Lower bounds from smaller clusters, for t d p̄ p̄ K⁻

Five point charges move in continuous three-dimensional space, with H = Σ pᵢ²/2mᵢ + Σᵢ<ⱼ qᵢqⱼ/rᵢⱼ and ħ = 1. Particles 1 to 5 are t, d, p̄, p̄, K⁻, with charges +1, +1, −1, −1, −1 and masses 26.58, 17.75, 8.88, 8.88, 4.672 in muon masses, so that energies are in muonic hartree. Only Coulomb forces act, and nothing decays. E is the bottom of the spectrum, at zero total momentum, with identical particles symmetric in space. Labels such as 13 name groups of particles. Bound E by splitting H.

Bounds are rounded outwards (lower ones down, upper ones up). Gaps, and percentages of them, come from the printed numbers.

If H is split into pieces, E is at least the sum of their ground energies. An attraction −g/r with kinetic energy νk²/2, where the momentum k is conjugate to the separation, has the ground energy −g²/(2ν). An isolated pair has ν = 1/mᵢ + 1/mⱼ:
attracting pairs | g | ν | energy alone
13, 14 | 1 | 1/26.58 + 1/8.88 | −3.328
15 | 1 | 1/26.58 + 1/4.672 | −1.987
23, 24 | 1 | 1/17.75 + 1/8.88 | −2.959
25 | 1 | 1/17.75 + 1/4.672 | −1.849

Drop the repulsions (12, 34, 35, 45) and divide each particle's kinetic energy equally among its attractions. Rounded down, the pairs get ν₁₃ = ν₁₄ = 0.06884; ν₁₅ = 0.1195; ν₂₃ = ν₂₄ = 0.07508; ν₂₅ = 0.1257, so E ≥ −½[2 × 1/0.06884 + 1/0.1195 + 2 × 1/0.07508 + 1/0.1257] ≥ −36.008. Better, particle 1 gives 0.5 to 13 and 0.5 to 14; 2 gives 0.5 to 23 and 0.5 to 24; 3 gives 0.54 to 13 and 0.46 to 23; 4 gives 0.54 to 14 and 0.46 to 24; 5 gives 0.5 to 15 and 0.5 to 25. Then ν₁₃ = ν₁₄ = 0.07962; ν₁₅ = ν₂₅ = 0.1070; ν₂₃ = ν₂₄ = 0.07997, and E ≥ −½[2 × 1/0.07962 + 2 × 1/0.1070 + 2 × 1/0.07997] ≥ −34.411.

At zero total momentum p₁ can be eliminated, and any combination Σcₙpₙ with cⱼ − cᵢ = 1 (and c₁ = 0) is conjugate to the separation of i and j. A semidefinite program picks
k₁₃ = 0.395p₂ + p₃ + 0.242p₄ + 0.251p₅, ν₁₃ = 0.1055
k₁₄ = 0.395p₂ + 0.242p₃ + p₄ + 0.251p₅, ν₁₄ = 0.1055
k₁₅ = 0.207p₂ + 0.129p₃ + 0.129p₄ + p₅, ν₁₅ = 0.1474
k₂₃ = −0.454p₂ + 0.546p₃ − 0.137p₄ − 0.138p₅, ν₂₃ = 0.1111
k₂₄ = −0.454p₂ − 0.137p₃ + 0.546p₄ − 0.138p₅, ν₂₄ = 0.1111
k₂₅ = −0.242p₂ − 0.07p₃ − 0.07p₄ + 0.758p₅, ν₂₅ = 0.1508
To three decimals, Σνk² is 0.094p₂² + 0.15p₃² + 0.15p₄² + 0.252p₅² + 0.075p₂·p₃ + 0.075p₂·p₄ + 0.075p₂·p₅ + 0.075p₃·p₄ + 0.075p₃·p₅ + 0.075p₄·p₅, and twice the kinetic energy is 0.094p₂² + 0.15p₃² + 0.15p₄² + 0.252p₅² + 0.075p₂·p₃ + 0.075p₂·p₄ + 0.075p₂·p₅ + 0.075p₃·p₄ + 0.075p₃·p₅ + 0.075p₄·p₅. Unrounded, the latter minus the former is positive semidefinite. So E ≥ −½[2 × 1/0.1055 + 1/0.1474 + 2 × 1/0.1111 + 1/0.1508] ≥ −25.188.

A triple can also keep part of a repulsion. Each takes a positive part of the kinetic form, which fixes its three ν (rounded here, with their shares of the isolated values; the rest of each is spent in triples that lack that pair). Its energy is at least inf (hφ)/φ for its Hamiltonian h and any φ > 0 (Barta). Here log φ is a polynomial of 255 terms in compactified distances, and Bernstein expansions verify the infimum. With optimized shares:
134: potential −0.42/r₁₃ − 0.42/r₁₄ + 0.51/r₃₄, with ν₁₃ = 0.05188 (35%), ν₁₄ = 0.05188 (35%), ν₃₄ = 0.00029 (0.13%). Its pair 13 alone would have −1.700, and the triple is above −1.7109.
135 (and likewise 145): potential −0.28/r₁₃ − 0.405/r₁₅ + 0.5/r₃₅, with ν₁₃ = 0.03406 (23%), ν₁₅ = 0.07126 (28%), ν₃₅ = 0.00679 (2.1%). Its pair 13 alone would have −1.151, and the triple is above −1.1546.
234: potential −0.4/r₂₃ − 0.4/r₂₄ + 0.49/r₃₄, with ν₂₃ = 0.05482 (32%), ν₂₄ = 0.05482 (32%), ν₃₄ < 0.00001. Its pair 23 alone would have −1.459, and the triple is above −1.5011.
235 (and likewise 245): potential −0.28/r₂₃ − 0.405/r₂₅ + 0.5/r₃₅, with ν₂₃ = 0.03638 (22%), ν₂₅ = 0.07610 (28%), ν₃₅ = 0.00725 (2.2%). Its pair 23 alone would have −1.078, and the triple is above −1.0806.
123 (and likewise 124): potential −0.3/r₁₃ − 0.32/r₂₃ + 0.38/r₁₂, with ν₁₃ = 0.04641 (31%), ν₂₃ = 0.05280 (31%), ν₁₂ = 0.00021 (0.22%). Its pair 13 alone would have −0.9696, and the triple is above −0.9814.
125: potential −0.19/r₁₅ − 0.19/r₂₅ + 0.24/r₁₂, with ν₁₅ = 0.04459 (18%), ν₂₅ = 0.04459 (16%), ν₁₂ < 0.00001. Its pair 15 alone would have −0.4048, and the triple is above −0.4060.
So E ≥ −1.7109 − 2 × 1.1546 − 1.5011 − 2 × 1.0806 − 2 × 0.9814 − 0.4060 ≥ −10.052.

From above, 300 correlated Gaussians give E ≤ −6.542, in ball arithmetic. Relative to that energy:
pieces | E ≥ | gap | seconds
pairs, equal shares | −36.008 | 450% | –
pairs, tuned shares | −34.411 | 426% | –
pairs, mixed momenta | −25.188 | 285% | 0.06
triples | −10.052 | 54% | 130
Thus −10.052 ≤ E ≤ −6.542, from the row for triples. Triples close 81% of the gap that pairs leave.

The rest is uncertified. The triples' own trial energies add up to −9.962, so up to about 2.6% of their gap comes from bounding them, and the rest from the splitting. With the repulsions dropped, the best triples would give about −24.2. In the Gaussian state the repulsion is 2.98 (12), 2.85 (34) and 0.0470 (35, 45), or 32% of the pairs' gap of 18.646. Each triple's mean in that state exceeds its bound. The last column is the loss, relative to |E|, of the best splitting without that triple and its copies.
triple | mean | excess, over all copies | loss without it
134 | −1.3125 | 0.3984 | 11%
135 (×2) | −0.8589 | 0.5914 | 19%
234 | −1.0528 | 0.4483 | 8.9%
235 (×2) | −0.7859 | 0.5894 | 19%
123 (×2) | −0.8002 | 0.3624 | 38%
125 | 0.7134 | 1.1194 | 1.5%

The relaxations' optimal ⟨1/r⟩, beside the Gaussian state's:
pairs | coupling | pairs' optimum | triples' optimum | Gaussians
12 | +1 | dropped | 1.2 | 2.98
13, 14 | −1 | 9.48 | 4.1 | 4.95
15 | −1 | 6.78 | 2.9 | 0.0235
23, 24 | −1 | 9.00 | 3.6 | 4.51
25 | −1 | 6.63 | 2.8 | 0.0235
34 | +1 | dropped | under 0.02 | 2.85
35, 45 | +1 | dropped | under 0.02 | 0.0235